Quantum free energy of a crystal with the kagome structure at T = 1/8

An infinite planar crystal has lattice vectors (2, 0) and (0, 2) along two unit axes at 60°, with A of mass 1 at (0, 0), (1, 0), (0, 1). Each pair along a unit vector n has energy ½κ(n·(u − u′))² in its in-plane displacements, with κ = 3 at distance 1 and κ = 1 at distance √3. With ħ and Boltzmann's constant 1, bound W, the excess of the quantum over the classical free energy per mode.

Bounds are rounded outwards (lower ones down, upper ones up), and the gaps between them come from the printed numbers.

W is the mean of g = T ln(sinh y/y), y = 4√x, over the eigenvalues x = ω² of D, the matrix of force constants. As a sum of T ln(1 + x/ν²) over Matsubara frequencies ν, g(x) has derivatives of alternating sign. Since (a − b)² ≤ 2a² + 2b² for each spring, x is at most twice the highest ω² of one atom with the rest clamped, so x ≤ 20.

Each site has four springs of 3 and four springs of 1, so its own block of D has eigenvalues 6, 10 and it adds to tr D² 6² + 10² + 4×9 + 4×1 = 176.

For k = 0, 1, …, the moments mₖ = ⟨xᵏ⟩ begin 1, 8, 88, 4491/4, 15560, 227148, 109942697/32, 426498969/8. The means of (20 − x)xᵏ begin 12, 72, 2549/4, 6895, 84052, 35432023/32.

A Gauss, Radau or Lobatto rule replaces the spectrum by a few weighted nodes with the same moments up to order K, fixing none, one or both ends of x's range as nodes. The others are the roots of a polynomial that is orthogonal under the weight which vanishes at those ends. The rule integrates a Hermite interpolant of g, whose remainder has one sign, so rules with a node at 0 give lower bounds and the others upper bounds.
K = 1: Lobatto gives (3/5) g(0) + (2/5) g(20), so W ≥ 0.715.
   Gauss gives g(8), so W ≤ 1.025.
K = 2: Radau gives (3/11) g(0) + (8/11) g(11), so W ≥ 0.908.
   Radau gives (6/7) g(6) + (1/7) g(20) ≈ 0.731 + 0.256, so W ≤ 0.987.
K = 3: Lobatto gives 0.1933 g(0) + 0.7296 g(2549/288) + 0.07711 g(20) ≈ 0 + 0.796 + 0.138, so W ≥ 0.934.
   Gauss, from the roots of 96x² − 1675x + 4952, gives 0.5731 g(3.772) + 0.4269 g(13.68) ≈ 0.360 + 0.609, so W ≤ 0.969.
K = 4: Radau, from the roots of 19808x² − 410848x + 1739399, gives 0.1125 g(0) + 0.5792 g(5.928) + 0.3083 g(14.81) ≈ 0 + 0.490 + 0.461, so W ≥ 0.951.
   Radau, from the roots of 39408x² − 589728x + 1445639, gives 0.4745 g(3.089) + 0.48934 g(11.876) + 0.03615 g(20) ≈ 0.2602 + 0.6403 + 0.0647, so W ≤ 0.966.
K = 5: Lobatto, from the roots of 1445639x² − 26526484x + 96337792, gives 0.08687 g(0) + 0.5180 g(4.987) + 0.3745 g(13.36) + 0.02064 g(20) ≈ 0 + 0.3917 + 0.5264 + 0.0369, so W ≥ 0.9550.
   Gauss, from the roots of 782876x³ − 20849056x² + 149199328x − 237851725, gives 0.33384 g(2.2320) + 0.455376 g(8.63413) + 0.210786 g(15.7652) ≈ 0.14585 + 0.48932 + 0.32735, so W ≤ 0.9626.

Gaps are relative to the last row's midpoint, W ≈ 0.960, and some odd K are skipped.
K | W ≥ | W ≤ | gap/W
6 | 0.9582 | 0.9619 | 0.39%
7 | 0.9589 | 0.9611 | 0.23%
8 | 0.9597 | 0.9609 | 0.13%
10 | 0.96022 | 0.96064 | 0.044%
12 | 0.96036 | 0.96052 | 0.017%
14 | 0.960410 | 0.960473 | 0.0066%
16 | 0.960432 | 0.960459 | 0.0028%
18 | 0.960441 | 0.960452 | 0.0011%
These rules and 18 exact moments took 0.4 s. The Wigner–Kirkwood series begins 8/3 − 704/45 + 63872/315 − 3186688/945 ≈ −3182, with growing terms. At K = 8, knowing only x ≤ 40 gives W ≤ 0.9610, and having no ceiling W ≤ 0.9611, which multiply the gap by 1.1 and 1.2.

The derivatives of √x alternate too, so the K = 18 rules put the zero-point energy per mode at 1.33161 ≤ ⟨ω⟩/2 ≤ 1.33248.